Weighted cluster bounds for the ionic Hubbard model on the Bernal bilayer of honeycomb lattices at n = 5/4

Spin-½ electrons move on an infinite two-dimensional lattice with sites A, B, C and D in each cell. Each cell's bonds, with the far end's cell offset in brackets, are of three types:
  α (in the layers): A–B, B–A(1,0), B–A(0,1), with t = 1
  β (in the layers): C–D, D–C(1,0), D–C(0,1), with t = 1
  γ (between the layers): B–C, with t = 0.25
Coordination numbers are 3 for A and D, and 4 for B and C.

  H = −Σ_bonds t T_ij + Σ_sites [U d_i + ε n_i],

with T_ij = Σ_σ (c†_iσ c_jσ + h.c.), n_i = n_i↑ + n_i↓ and d_i = n_i↑ n_i↓. Here U = 4; ε = −3 on A and C; ε = 3 on B and D. There are n = 5/4 electrons per site, or 5 per cell, and e is the ground-state energy per site. How well do clusters of 2 to 8 sites, and stars, bound e from below?

Bounds are rounded outwards (lower ones down, upper ones up), and levels are rounded down unless marked “about”. Unless stated otherwise, gaps and percentages come from the printed numbers.

Single bonds. Sharing each site's terms equally among its bonds writes H − μ Σ n_i, with μ = 6, as a sum of two-site operators h.
  α, 3 per cell (1 = A, 2 = B): h = −T_12 + (4/3) d_1 + d_2 − 3 n_1 − 0.75 n_2. With N = 0 to 4 electrons the lowest levels are 0, −1.875 − 0.125√145 ≥ −3.3802, −2.875 − 0.125√561 ≥ −5.8357, −107/24 − (1/24)√1105 ≥ −5.8434 and −31/6.
  β, 3 per cell (1 = C, 2 = D): h = −T_12 + d_1 + (4/3) d_2 − 2.25 n_1 − n_2. The levels are 0, −1.625 − 0.125√89 ≥ −2.8043, −5.0227, −89/24 − (1/24)√937 ≥ −4.9838 and −25/6.
  γ, 1 per cell (1 = B, 2 = C): h = −0.25 T_12 + (d_1 + d_2) − 0.75 n_1 − 2.25 n_2. The levels are 0, −1.5 − 0.25√10 ≥ −2.2906, −3.6916, −3.5 − 0.25√10 ≥ −4.2906 and −4.
A cell has ⟨Σ n_i⟩ = 5, so e ≥ [3 × (−5.8434) + 3 × (−5.0227) − 4.2906 + 6 × 5]/4 ≥ −1.7223.

Stars. Give each site its own terms, with μ = 3.5, and half of each of its bonds. Its neighbours then enter through a single orbital 2, with hopping ½√(Σt²).
  A: Σt² = 3 × 1², so h = −√0.75 T_12 + 4 d_1 − 6.5 n_1, with lowest level −9.5234 at N = 2.
  B: Σt² = 3 × 1² + 0.25², so h = −0.875 T_12 + 4 d_1 − 0.5 n_1, with lowest level −1.7167 at N = 2.
  C: Σt² = 3 × 1² + 0.25², so h = −0.875 T_12 + 4 d_1 − 6.5 n_1, with lowest level −9.5331 at N = 2.
  D: Σt² = 3 × 1², so h = −√0.75 T_12 + 4 d_1 − 0.5 n_1, with lowest level −1.7010 at N = 2.
So e ≥ [−9.5234 − 1.7167 − 9.5331 − 1.7010 + 3.5 × 5]/4 ≥ −1.2436.

Upper bounds come from trial states. Uncorrelated sites, filled at random so as to minimize just the on-site terms, have energy −0.25. A Hartree–Fock state (local spins up to 0.27, a net spin of 0.12 per site) gives e ≤ −0.8637. Separate strips holding 6/7 of the bonds, in matrix-product states of bond dimension 50, give e ≤ −0.7953. A gap is the distance from a lower bound to −0.8637, relative to the energy −0.25 + 0.8637 = 0.6137 gained over the uncorrelated sites.

Anderson's clusters. Averaging a ground state over the lattice's symmetries keeps its energy and gives equivalent terms equal means. So if a cluster operator h has the same total coefficient, for each type of term, as one cell of H − μ Σ n_i, then 4e − 5μ = ⟨h⟩, which is at least the lowest level λ of h over all sectors of particle number and Sᶻ. Each bound has its own best μ, and a cluster's means refer to a mixture of the lowest states of h with the right density. Several clusters (I, II, …) may share h, and then their λ add. In equal sharing, each of them counts once for every symmetric copy that it has per cell. The table gives the lower bound on e when each total is shared equally, and when the shares are optimized. Sites are named by position, so B10 is site B of cell (1,0).
row | sites | shape | bonds | largest sector | equal weights | optimized | gap | seconds
(a) | A00 B00 C00; C00 D00 C01 | path; path | 1α 1γ; 2β | 9 | −1.6724 | −1.5666 | 115% | <0.1
(b) | B00 C00 D00 A01 | path | 1α 1β 1γ | 36 | −1.5477 | −1.5477 | 111% | <0.1
(c) | B00 C00 D00 A01 A10 | tree | 2α 1β 1γ | 100 | −1.5154 | −1.5154 | 106% | <0.1
(d) | B00 C00 D00 A01 B01 C01 | 6-ring | 2α 2β 2γ | 400 | −1.4048 | −1.4048 | 88% | 0.1
(e) | A00 B00 C00 D00 A01 A10 | tree | 3α 1β 1γ | 400 | −1.4891 | −1.4891 | 102% | 0.1
(f) | B00 C00 D00 A01 B01 C01 A10 | 6-ring, one dangling site | 3α 2β 2γ | 1225 | −1.4320 | −1.3892 | 86% | 1
(g) | D00 A01 B01 C01 D01 A02 A11 | tree | 3α 2β 1γ | 1225 | −1.3424 | −1.3424 | 78% | 0.3
(h) | B00 C00 D00 A01 B01 A10 B10 A11 | 6-ring, two dangling sites | 6α 1β 1γ | 4900 | −1.3960 | −1.3949 | 87% | 6
(i) | D01 D10 A11 B11 C11 D11 A12 A21 | tree | 3α 3β 1γ | 4900 | −1.2586 | −1.2586 | 64% | 1
With equal weights (f) and (h) each lose to some smaller cluster. At equal size, optimized (g) beats (f) and (i) beats (h) despite having fewer bonds. No row reaches the star bound.

Number the sites as listed, from 1. Row (a) has bonds α 12, γ 23 in I and β 12 23 in II. Its optimized weights, at μ = 5.86, round to
  h on I = −3 T_12 − 0.25 T_23 + 4 d_1 + 4 d_2 − 0.64 d_3 − 8.86 n_1 − 2.86 n_2 + 0.29 n_3.
  h on II = −3(T_12 + T_23)/2 + 4.64(d_1 + d_3)/2 + 4 d_2 − 9.15(n_1 + n_3)/2 − 2.86 n_2.
With 0, 1, 2, … electrons the lowest levels are about 0.00, −10.10, −17.56, −17.898, −17.898, −17.902, −15.50 on I; 0.00, −6.01, −11.38, −15.10, −17.667, −17.54, −15.38 on II. The proved minima give e ≥ [−17.9021 − 17.6669 + 5.86 × 5]/4 ≥ −1.5673. A separate certificate, not shown, has less rounded coefficients, and its own minima over all particle numbers give −1.5666.

Row (f) has bonds α 14 17 45, β 23 36, γ 12 56. In its certificate, at μ = 4.93, h is the sum over rows of the coefficient times the average of the operators.
operators | equal share | mean at equal shares (uncertified) | optimized coefficient, rounded
T_ij on α bonds, total −3:
  T_14 | 1/3 | 1.03 | −1.4
  T_17 | 1/3 | 0.89 | −0.31
  T_45 | 1/3 | 0.80 | −1.29
T_ij on β bonds, total −3:
  T_23 | 1/2 | 1.31 | −1.55
  T_36 | 1/2 | 1.31 | −1.45
T_ij on γ bonds, total −0.25:
  T_12 | 1/2 | 0.07 | −0.13
  T_56 | 1/2 | 0.07 | −0.12
d_i on A, total 4:
  d_4 | 1/2 | 0.70 | 4.42
  d_7 | 1/2 | 0.83 | −0.42
d_i on B, total 4:
  d_1 | 1/2 | 0.09 | 2.54
  d_5 | 1/2 | 0.09 | 1.46
d_i on C, total 4:
  d_2 | 1/2 | 0.66 | 2.14
  d_6 | 1/2 | 0.66 | 1.86
n_i on A, total −7.93:
  n_4 | 1/2 | 1.69 | −7.98
  n_7 | 1/2 | 1.83 | 0.05
n_i on B, total −1.93:
  n_1 | 1/2 | 0.78 | −1.22
  n_5 | 1/2 | 1.00 | −0.71
n_i on C, total −7.93:
  n_2 | 1/2 | 1.65 | −4.18
  n_6 | 1/2 | 1.65 | −3.75
The terms that leave no choice add 4 d_3 − 1.93 n_3.
The levels are about 0.00, −8.47, −13.81, −18.77, −23.47, −26.64, −28.87, −29.76, −30.08, −30.206, −30.208, −29.50, −28.29, −26.42, −23.44. The proved minimum gives e ≥ [−30.2077 + 4.93 × 5]/4 ≥ −1.3895. A separate certificate with less rounded coefficients gives −1.3892. Equal weights let ⟨T_14⟩ exceed ⟨T_45⟩ by 0.23, and the optimum brings both to about 0.84.

Reweighting (f) gains 0.0428, or 7.5% of its gap at equal weights. By the unrounded bounds of separate runs, reweighting only n_i gives 41% of that gain, only d_i gives 16% and only T_ij gives 10%. Reweighting all but n_i gives 76%, all but d_i gives 88% and all but T_ij gives 62%.

The gap 0.5255 of (f) splits among the terms of H by the difference of their uncertified means:
term | coefficient per site | mean in the bound | in the best trial state | part of the gap
T_ij on α bonds | −0.75 | 0.8408 | 0.6173 | 0.1676
T_ij on β bonds | −0.75 | 1.3008 | 0.6137 | 0.5153
T_ij on γ bonds | −0.0625 | 0.0654 | 0.1449 | −0.0050
d_i on A | 1 | 0.7670 | 0.8111 | 0.0441
d_i on B | 1 | 0.0902 | 0.0504 | −0.0398
d_i on C | 1 | 0.6720 | 0.8092 | 0.1372
d_i on D | 1 | 0.0685 | 0.0496 | −0.0189
n_i on A | −0.75 | 1.7591 | 1.8016 | −0.0319
n_i on B | 0.75 | 0.9012 | 0.6951 | −0.1546
n_i on C | −0.75 | 1.6587 | 1.7996 | −0.1057
n_i on D | 0.75 | 0.6811 | 0.7037 | 0.0170
These approximate parts add up to 0.5253.

Result: −1.2436 ≤ e ≤ −0.8637, a gap of 62%. The lower bound comes from the stars, as worked above.